Completing the square for a well between two plateaus

(a) A particle on the line has H = −d²/dx² + V with V = 8 tanh⁴x + (1/2) tanh²x + 2 tanh x (ħ²/2m = 1). E₀ is its lowest energy. Bound E₀ from below by factorizing H, and from above by a trial state.
(b) As in (a), with V = 8 tanh⁴x + 2 tanh²x + 2 tanh x.
(c) As in (a), with V = 8 tanh⁴x + 4 tanh²x + 2 tanh x.

Bounds are rounded outwards (lower ones down, upper ones up). Gaps, and the percentages by which bounds miss, come from the rounded numbers as printed.

(a) Put t = tanh x ∈ (−1, 1), so that t′ = 1 − t² and V = 8t⁴ + t²/2 + 2t, which tends to 13/2 on the left and 21/2 on the right.

For real W(x), integrating ‖ψ′ + Wψ‖² by parts gives H = A†A + U, with A = d/dx + W and U = V + W′ − W². As A†A ≥ 0, E₀ ≥ inf U, and a number lies under U if the difference can be written with no negative term.

With W = at, U = 8t⁴ + (−a² − a + 1/2)t² + 2t + a, and inf U is largest near a = 1.31. For W = t,
  W′ = 1 − t² and W² = t²
  U = 8t⁴ − 3t²/2 + 2t + 1
  U − 1/10 = 8t⁴ − 3t²/2 + 2t + 9/10 = 8(t² − 1/4)² + (5/2)(t + 2/5)² ≥ 0
so E₀ ≥ 1/10 = 0.1.

With W = bt + a, U = 8t⁴ + (−b² − b + 1/2)t² + (2 − 2ab)t + b − a², and inf U is largest near a = 0.551 and b = 1.82. For W = 2t + 1/2,
  W′ = 2 − 2t² and W² = 4t² + 2t + 1/4
  U = 8t⁴ − 11t²/2 + 7/4
  U − 4/5 = 8t⁴ − 11t²/2 + 19/20 = 8(t² − 11/32)² + 3/640 ≥ 0
so E₀ ≥ 4/5 = 0.8.

Upper bound. The mean energy of any trial state is at least E₀. Take ψ = φ = e^(−x/2) (sech x)^(9/4), so that ψ′/φ = −9t/4 − 1/2. Averaging over the normalized φ², (n + 9/2)⟨tⁿ⁺¹⟩ = n⟨tⁿ⁻¹⟩ − ⟨tⁿ⟩, so ⟨t⟩ = −2/9, ⟨t²⟩ = 2/9 and ⟨t⁴⟩ = 4/39. Then
  kinetic = ⟨81t²/16 + 9t/4 + 1/4⟩ = 9/8 − 1/2 + 1/4 = 7/8
  potential = ⟨8t⁴ + t²/2 + 2t⟩ = 32/39 + 1/9 − 4/9 = 19/39
and E₀ ≤ 7/8 + 19/39 = 425/312 < 1.363.

So 0.800 ≤ E₀ ≤ 1.363, a gap of 30% of the zero-point energy (1.86). Numerically (uncertified) E₀ ≈ 1.3417. On the same scale the lower bounds 0.100 and 0.800 miss it by 67% and 29%, and the upper by 1.1%. In the numerical state, and for the last W, ⟨A†A⟩ makes up 4% of E₀ − 4/5 and ⟨U − 4/5⟩ the other 96%.

(b) Put t = tanh x ∈ (−1, 1), so that t′ = 1 − t² and V = 8t⁴ + 2t² + 2t, which tends to 8 on the left and 12 on the right.

With W = at, U = 8t⁴ + (−a² − a + 2)t² + 2t + a, and inf U is largest near a = 1.54. For W = t,
  W′ = 1 − t² and W² = t²
  U = 8t⁴ + 2t + 1
  U − 3/8 = 8t⁴ + 2t + 5/8 = 8(t² − 1/8)² + 2(t + 1/2)² ≥ 0
so E₀ ≥ 3/8 = 0.375.

With W = bt + a, U = 8t⁴ + (−b² − b + 2)t² + (2 − 2ab)t + b − a², and inf U is largest near a = 0.500 and b = 2.00. For W = 2t + 1/2,
  W′ = 2 − 2t² and W² = 4t² + 2t + 1/4
  U = 8t⁴ − 4t² + 7/4
  U − 5/4 = 8t⁴ − 4t² + 1/2 = 8(t² − 1/4)² ≥ 0
so E₀ ≥ 5/4 = 1.25.

Upper bound. Take ψ = φ = e^(−x/2) (sech x)^(5/2), so that ψ′/φ = −5t/2 − 1/2. Averaging over the normalized φ², (n + 5)⟨tⁿ⁺¹⟩ = n⟨tⁿ⁻¹⟩ − ⟨tⁿ⟩, so ⟨t⟩ = −1/5, ⟨t²⟩ = 1/5 and ⟨t⁴⟩ = 3/35. Then
  kinetic = ⟨25t²/4 + 5t/2 + 1/4⟩ = 5/4 − 1/2 + 1/4 = 1
  potential = ⟨8t⁴ + 2t² + 2t⟩ = 24/35 + 2/5 − 2/5 = 24/35
and E₀ ≤ 1 + 24/35 = 59/35 < 1.686.

So 1.250 ≤ E₀ ≤ 1.686, a gap of 22% of the zero-point energy (2.02). Numerically (uncertified) E₀ ≈ 1.6676. On the same scale the lower bounds 0.375 and 1.250 miss it by 64% and 21%, and the upper by 0.91%. In the numerical state, and for the last W, ⟨A†A⟩ makes up 12% of E₀ − 5/4 and ⟨U − 5/4⟩ the other 88%.

(c) Put t = tanh x ∈ (−1, 1), so that t′ = 1 − t² and V = 8t⁴ + 4t² + 2t, which tends to 10 on the left and 14 on the right.

With W = at, U = 8t⁴ + (−a² − a + 4)t² + 2t + a, and inf U is largest near a = 1.85. For W = 2t,
  W′ = 2 − 2t² and W² = 4t²
  U = 8t⁴ − 2t² + 2t + 2
  U − 1 = 8t⁴ − 2t² + 2t + 1 = (t + 1/2)²[8(t − 1/2)² + 2] ≥ 0
so E₀ ≥ 1.

With W = bt + a, U = 8t⁴ + (−b² − b + 4)t² + (2 − 2ab)t + b − a², and inf U is largest near a = 0.442 and b = 2.26. For W = 7t/3 + 5/12,
  W′ = 7/3 − 7t²/3 and W² = 49t²/9 + 35t/18 + 25/144
  U = 8t⁴ − 34t²/9 + t/18 + 311/144
  U − 33/20 = 8t⁴ − 34t²/9 + t/18 + 367/720 = 8(t² − 1/4)² + (2/9)(t + 1/8)² + 1/160 ≥ 0
so E₀ ≥ 33/20 = 1.65.

Upper bound. Take ψ = φ = e^(−x/3) (sech x)^(8/3), so that ψ′/φ = −8t/3 − 1/3. Averaging over the normalized φ², (n + 16/3)⟨tⁿ⁺¹⟩ = n⟨tⁿ⁻¹⟩ − (2/3)⟨tⁿ⟩, so ⟨t⟩ = −1/8, ⟨t²⟩ = 13/76 and ⟨t⁴⟩ = 137/2090. Then
  kinetic = ⟨64t²/9 + 16t/9 + 1/9⟩ = 208/171 − 2/9 + 1/9 = 21/19
  potential = ⟨8t⁴ + 4t² + 2t⟩ = 548/1045 + 13/19 − 1/4 = 4007/4180
and E₀ ≤ 21/19 + 4007/4180 = 8627/4180 < 2.064.

So 1.650 ≤ E₀ ≤ 2.064, a gap of 18% of the zero-point energy (2.28). Numerically (uncertified) E₀ ≈ 2.0507. On the same scale the lower bounds 1.000 and 1.650 miss it by 46% and 18%, and the upper by 0.58%. In the numerical state, and for the last W, ⟨A†A⟩ makes up 6% of E₀ − 33/20 and ⟨U − 33/20⟩ the other 94%.